Sharing the kinetic energy among the terms of the potential 0.5r + 4r² + r⁶

In the continuum in three dimensions, H = −∇² + V(r) (ħ = 1, mass ½), with V(r) = 0.5r + 4r² + r⁶. Bound the lowest level E for ℓ = 1, ℓ = 3 and ℓ = 5 by splitting H into three one-term problems. Errors, in brackets, are relative to the kinetic energy.

Bounds are rounded outwards (lower ones down, upper ones up), and the scaled levels ε are rounded down. Errors come from the printed numbers.

Give each term a share x of T = −∇². The lowest level of a sum is at least the sum of the lowest levels, which by scaling are 0.5^(2/3) x^(1/3) ε for 0.5r, 2√x ε for 4r² and x^(3/4) ε for r⁶. Each ε is the level for coefficients of unit size. It depends on λ, where the centrifugal term is (λ² − ¼)/r². For r², ε = 2 + 2λ. Validated node counts bound ε from below in the other cases. The best shares make ⟨T⟩ equal in the pieces' own ground states. Next, λ²/r² can have its own shares y, so that a piece's kinetic part is proportional to x(−d²/dr² − 1/(4r²)) + yλ²/r², and its own λ is λ√(y/x). The best y make the pieces agree on ⟨1/r²⟩ too. Moments are uncertified, as is a piece's slack, which is its energy in the true state minus its lowest level. Errors are measured from the middle of the true level's interval.

For ℓ = 1, λ = 1.5, and the true level has 12.6157 < E < 12.6158, ⟨T⟩ ≈ 7.50 and ⟨1/r²⟩ ≈ 1.89. With ε = 3.36125, 5 and 8.46549, equal shares give 1.468 + 5.774 + 3.714, or E ≥ 10.95 (22%), and ⟨T⟩ ≈ 1.47, 8.66 and 8.36. Shares 0.0291, 0.448 and 0.5229 give 0.6513 + 6.6933 + 5.2055, or E ≥ 12.550 (0.88%), with ⟨T⟩ ≈ 7.46, 7.47 and 7.47, and ⟨1/r²⟩ ≈ 2.09, 1.99 and 1.78. With both kinds of share:
term | x | y | own λ | ε | level | ⟨1/r²⟩ | share of slack
0.5r | 0.021 | 0.0355 | 1.9503 | 3.77337 | 0.6558 | 1.89 | 7%
4r² | 0.38 | 0.4985 | 1.7180 | 5.43607 | 6.7020 | 1.89 | 57%
r⁶ | 0.599 | 0.466 | 1.3230 | 7.67604 | 5.2265 | 1.89 | 36%
This sums to E ≥ 12.584 (0.42%), so y removes 52% of the error. The radial function r exp(−½(r/b)²) has ⟨H⟩ ≈ 2.5/b² + 0.752253b + 10b² + 39.375b⁶. At b = 0.572 that is 7.641 + 0.430 + 3.272 + 1.379, so E ≤ 12.73 (1.5%). The radial function r exp(−½(r/b)^2.4) has ⟨H⟩ ≈ 3.53605/b² + 0.640249b + 7.14559b² + 12.59b⁶. At b = 0.686 that is 7.5140 + 0.4392 + 3.3627 + 1.3121, so E ≤ 12.628 (0.16%).

For ℓ = 3, λ = 3.5, and the true level has 24.9698 < E < 24.9699, ⟨T⟩ ≈ 15.8 and ⟨1/r²⟩ ≈ 0.955. With ε = 5.05092, 9 and 18.9027, equal shares give 2.21 + 10.39 + 8.29, or E ≥ 20.8 (26%), and ⟨T⟩ ≈ 2.21, 15.6 and 18.7. Shares 0.0175, 0.326 and 0.6565 give 0.8261 + 10.2774 + 13.7864, or E ≥ 24.889 (0.51%), with ⟨T⟩ ≈ 15.7, 15.8 and 15.7, and ⟨1/r²⟩ ≈ 1.03, 1.00 and 0.929. With both kinds of share:
term | x | y | own λ | ε | level | ⟨1/r²⟩
0.5r | 0.01 | 0.0202 | 4.9744 | 6.1308 | 0.8321 | 0.954
4r² | 0.24 | 0.358 | 4.2747 | 10.5493 | 10.3362 | 0.955
r⁶ | 0.75 | 0.6218 | 3.1869 | 17.0989 | 13.7805 | 0.955
This sums to E ≥ 24.948 (0.14%), so y removes 73% of the error. The radial function r³ exp(−½(r/b)^2.5) has ⟨H⟩ ≈ 7.49838/b² + 0.807097b + 10.90776b² + 32.2839b⁶. At b = 0.689 that is 15.7953 + 0.5561 + 5.1781 + 3.4538, so E ≤ 24.984 (0.090%).

For ℓ = 5, λ = 5.5, and the true level has 39.2768 < E < 39.2769, ⟨T⟩ ≈ 25.8 and ⟨1/r²⟩ ≈ 0.692. With ε = 6.49301, 13 and 31.7192, equal shares give 2.84 + 15.01 + 13.91, or E ≥ 31.7 (29%), and ⟨T⟩ ≈ 2.84, 22.5 and 31.3. Shares 0.0122, 0.256 and 0.7318 give 0.9416 + 13.1551 + 25.0967, or E ≥ 39.193 (0.33%), with ⟨T⟩ ≈ 25.7, 25.7 and 25.7, and ⟨1/r²⟩ ≈ 0.734, 0.719 and 0.681. With both kinds of share:
term | x | y | own λ | ε | level | ⟨1/r²⟩
0.5r | 0.0064 | 0.0136 | 8.0176 | 8.10733 | 0.9482 | 0.693
4r² | 0.17 | 0.276 | 7.0080 | 16.0159 | 13.2070 | 0.692
r⁶ | 0.8236 | 0.7104 | 5.1081 | 29.0405 | 25.1068 | 0.692
This sums to E ≥ 39.262 (0.058%), so y removes 82% of the error. The radial function r⁵ exp(−½(r/b)^2.6) has ⟨H⟩ ≈ 12.5868/b² + 0.906699b + 13.5571b² + 53.7635b⁶. At b = 0.699 that is 25.7609 + 0.6338 + 6.6240 + 6.2712, so E ≤ 39.290 (0.051%).